First stop band for sound in a laminate of two layers

Longitudinal waves cross an infinite laminate of period 1, obeying −(p u′)′ = λ w u with λ = (2πν)². Its layers have thicknesses d = 0.2 and 0.8, moduli p = 4 and 10, and densities w = 1.5 and 5. Bound the frequencies ν₁ and ν₂ at the edges of the first gap.

Bounds are rounded outwards (lower ones down, upper ones up). Percentages come from the printed numbers, and those after “at least” are rounded down.

The edges are the two lowest antiperiodic eigenvalues λⱼ = 1/xⱼ, and by Hadamard's theorem the period's transfer matrix has (2 + tr T)/4 = Π(1 − λxⱼ). A layer with r = d/p, m = wd and φ² = λrm multiplies (u, pu′) by [[cos φ, r sin φ/φ], [−λm sin φ/φ, cos φ]]. The running product T is a power series with exact rational coefficients, shown here cut short and rounded:

through layer | r | m | T₁₁ | T₁₂ | T₂₁ | T₂₂
1 | 0.05 | 0.3 | 1 − 0.0075λ + 9.3750×10⁻⁶λ² | 0.05 − 0.000125λ | −0.3λ + 0.00075λ² | 1 − 0.0075λ + 9.3750×10⁻⁶λ²
2 | 0.08 | 4 | 1 − 0.1915λ + 0.0068160λ² | 0.13 − 0.012992λ | −4.3λ + 0.29208λ² | 1 − 0.3675λ + 0.016643λ²

The full, unrounded product has
(2 + tr T)/4 ≈ 1 − 0.13975 λ + 0.005864688 λ² − 9.486623×10⁻⁵ λ³ + 8.102671×10⁻⁷ λ⁴ − 4.281010×10⁻⁹ λ⁵ + …

The xⱼ are the Green's operator's eigenvalues, all positive, and Newton's identities give its traces sₙ = Σ xⱼⁿ:
s₁ = Σr Σm/4 = 0.13×4.3/4 = 0.13975
s₂ ≈ 0.13975 s₁ − 0.005864688 × 2 ≈ 0.007800687
s₃ ≈ 0.13975 s₂ − 0.005864688 s₁ + 9.486623×10⁻⁵ × 3 ≈ 0.0005551546
s₄ ≈ 0.13975 s₃ − 0.005864688 s₂ + 9.486623×10⁻⁵ s₁ − 8.102671×10⁻⁷ × 4 ≈ 4.185075×10⁻⁵
s₅ ≈ 0.13975 s₄ − 0.005864688 s₃ + 9.486623×10⁻⁵ s₂ − 8.102671×10⁻⁷ s₁ + 4.281010×10⁻⁹ × 5 ≈ 3.241026×10⁻⁶

Since x₁ ≤ s₁, ν₁ ≥ 0.425 (Lyapunov, Krein). The ratio sₙ/sₙ₋₁ bounds x₁ from below, being a weighted mean of the xⱼ. Likewise the roots of (s₃ − xs₂)(s₅ − xs₄) = (s₄ − xs₃)² are Ritz values, and bound x₁ and x₂ from below. From these s₂ to s₅, x² − 0.112141x + 0.00261579 ≈ 0, so x₁ ≥ 0.079051 and x₂ ≥ 0.0330. Each leaves less of s₅ for the other: x₁⁵ + x₂⁵ ≤ s₅, with x₂ ≤ x₁, gives x₁ ≤ 0.079631 and x₂ ≤ 0.0435. The exact traces confirm all four. Without rounding, in terms of ν = 1/(2π√x), and ending at other traces, against a true gap of about 0.25584 (uncertified, from the roots of 2 + tr T):

last trace | ν₁ | ν₂ | share of the gap proved
1 | ≥ 0.425 | ≥ 0.602 | none
2 | [0.535, 0.674] | ≥ 0.636 | none
3 | [0.555, 0.597] | ≥ 0.661 | 25.0%
4 | [0.561, 0.576] | [0.693, 1.332] | 45.7%
5 | [0.5640, 0.5661] | [0.763, 0.875] | 77.0%
6 | [0.56458, 0.56476] | [0.807, 0.829] | 94.7%
7 | [0.564639, 0.564653] | [0.8182, 0.8217] | 99.1%
8 | [0.5646435, 0.5646445] | [0.82012, 0.82068] | 99.9%
9 | [0.5646438, 0.5646440] | [0.820426, 0.820519] | 99.98%

Nine traces take 19 ms and forbid 0.5646440 < ν < 0.820426, a band 37% as wide as its central frequency. By their upper bounds, the two edges supply at least 56% and 26% of s₁, and 90% and 9.5% of s₃. The travel time is Σ√(rm) ≈ 0.122 + 0.566, so Bragg's condition gives ν ≈ 0.727, inside the gap.